Three strictly correlated electrons in a dot of 15 squares

In the continuous plane, the density ρ is constant on unit squares, listed with their lowest corners: A (2,0) 0.25, B (2,1) 0.15, C (1,2) 0.2, D (2,2) 0.1, E (3,2) 0.3, F (0,3) 0.3, G (1,3) 0.1, H (2,3) 0.25, J (3,3) 0.3, K (3,4) 0.15, L (4,4) 0.15, M (5,4) 0.2, P (2,5) 0.1, Q (3,5) 0.3, R (3,6) 0.15. Pairs at distance d repel with w = 1/√(d² + 1). V is the least mean repulsion of any plan, a joint distribution of the 3 positions with density ρ.

Bounds on V are rounded outwards (lower ones down, upper ones up), and the constant κ is rounded up. Gaps come from the printed numbers.

With ∫rρ = (8.7, 10.6) and ∫r²ρ = 74.700, the mean d² of a pair is at most (74.700 − 188.05/3) ≈ 12.02, which would need a fixed centre of mass. As w is falling and convex in d², V ≥ 0.831.

A plan on cell centres becomes a continuous one, with the same distances, when all particles slide together across their cells. This one gives V ≤ 0.961:
probability | cells | d² | repulsion, rounded
0.1 | AHL | 9, 20, 5 | 0.316 + 0.218 + 0.408 = 0.942
0.15 | AHM | 9, 25, 10 | 0.316 + 0.196 + 0.302 = 0.814
0.05 | BFK | 8, 10, 10 | 0.333 + 0.302 + 0.302 = 0.937
0.05 | BJP | 5, 16, 5 | 0.408 + 0.243 + 0.408 = 1.059
0.05 | BJQ | 5, 17, 4 | 0.408 + 0.236 + 0.447 = 1.091
0.05 | CJQ | 5, 13, 4 | 0.408 + 0.267 + 0.447 = 1.122
0.15 | CJR | 5, 20, 9 | 0.408 + 0.218 + 0.316 = 0.942
0.05 | DFL | 5, 8, 17 | 0.408 + 0.333 + 0.236 = 0.977
0.05 | DMP | 13, 9, 10 | 0.267 + 0.316 + 0.302 = 0.885
0.1 | EFK | 10, 4, 10 | 0.302 + 0.447 + 0.302 = 1.051
0.1 | EFQ | 10, 9, 13 | 0.302 + 0.316 + 0.267 = 0.885
0.1 | EGQ | 5, 9, 8 | 0.408 + 0.316 + 0.333 = 1.057

For a lower bound, take any plan and round each coordinate up or down at random, independently and without bias, to a mesh of spacing h. That adds a variance of h²/6 on average, so if w″ ≤ κ the repulsion rises by at most κh²/6 for each pair and axis, or κh² in all. Here w″ peaks at d² = 1.5, and κ = 0.203 suffices. Whatever the plan, each cell's weight goes equally to its corners, giving node occupations m. So for any potential u on the nodes, the rounded plan costs at least the mesh bound, Σmu + min(repulsion − Σu), minimized over all their configurations. For h = 1, with an optimal u rounded:
y = 0, x = 2, 3: m = 0.0625, 0.0625; u = 0, 0.017
y = 1, x = 2, 3: m = 0.1, 0.1; u = 0.135, 0.158
y = 2, x = 1, 2, 3, 4: m = 0.05, 0.1125, 0.1375, 0.075; u = 0.149, 0.264, 0.321, 0.236
y = 3, x = 0, 1, 2, 3, 4: m = 0.075, 0.15, 0.1625, 0.2375, 0.15; u = 0.057, 0.218, 0.383, 0.459, 0.346
y = 4, x = 0, 1, 2, 3, 4, 5, 6: m = 0.075, 0.1, 0.0875, 0.175, 0.15, 0.0875, 0.05; u = 0.057, 0.189, 0.345, 0.459, 0.383, 0.227, 0.064
y = 5, x = 2, 3, 4, 5, 6: m = 0.025, 0.1375, 0.15, 0.0875, 0.05; u = 0.233, 0.327, 0.271, 0.156, 0.027
y = 6, x = 2, 3, 4: m = 0.025, 0.1375, 0.1125; u = 0.107, 0.165, 0.142
y = 7, x = 3, 4: m = 0.0375, 0.0375; u = 0.024, 0.005
Rounded down, Σmu is 0.7525 and the minimum is 0.1548, with particles at (2, 1), (2, 4) and (5, 4).

Finer meshes, with upper bounds from sliding plans across cells of side h (the best of which stands for V in gap/V), give
h | nodes | mesh bound | κh², rounded up | V ≥ | V ≤ | gap/V | time
1 | 30 | 0.907 | 0.203 | 0.704 | 0.961 | 28% | 0.03 s
1/2 | 89 | 0.922 | 0.051 | 0.871 | 0.937 | 7.1% | 0.1 s
1/3 | 178 | 0.9261 | 0.0226 | 0.9035 | 0.9324 | 3.1% | 0.5 s
1/4 | 297 | 0.9273 | 0.0127 | 0.9146 | 0.9311 | 1.8% | 2 s

Averages over the finest plan (uncertified):
one electron in | the others' centre | nearest neighbour
A, around (2.5, 0.5) | (3.2, 4.2) | 3.0
B, around (2.5, 1.5) | (3.4, 4.5) | 2.5
C, around (1.5, 2.5) | (3.6, 4.6) | 2.4
D, around (2.5, 2.5) | (3.6, 4.5) | 2.6
E, around (3.5, 2.5) | (2.2, 4.2) | 2.6
F, around (0.5, 3.5) | (3.6, 3.7) | 2.9
G, around (1.5, 3.5) | (3.6, 3.3) | 2.5
H, around (2.5, 3.5) | (3.5, 2.8) | 2.5
J, around (3.5, 3.5) | (2.6, 4.0) | 2.4
K, around (3.5, 4.5) | (2.2, 2.8) | 2.5
L, around (4.5, 4.5) | (2.3, 2.3) | 2.6
M, around (5.5, 4.5) | (2.4, 3.2) | 3.0
P, around (2.5, 5.5) | (3.4, 3.0) | 2.7
Q, around (3.5, 5.5) | (2.4, 2.6) | 2.7
R, around (3.5, 6.5) | (2.7, 2.8) | 3.0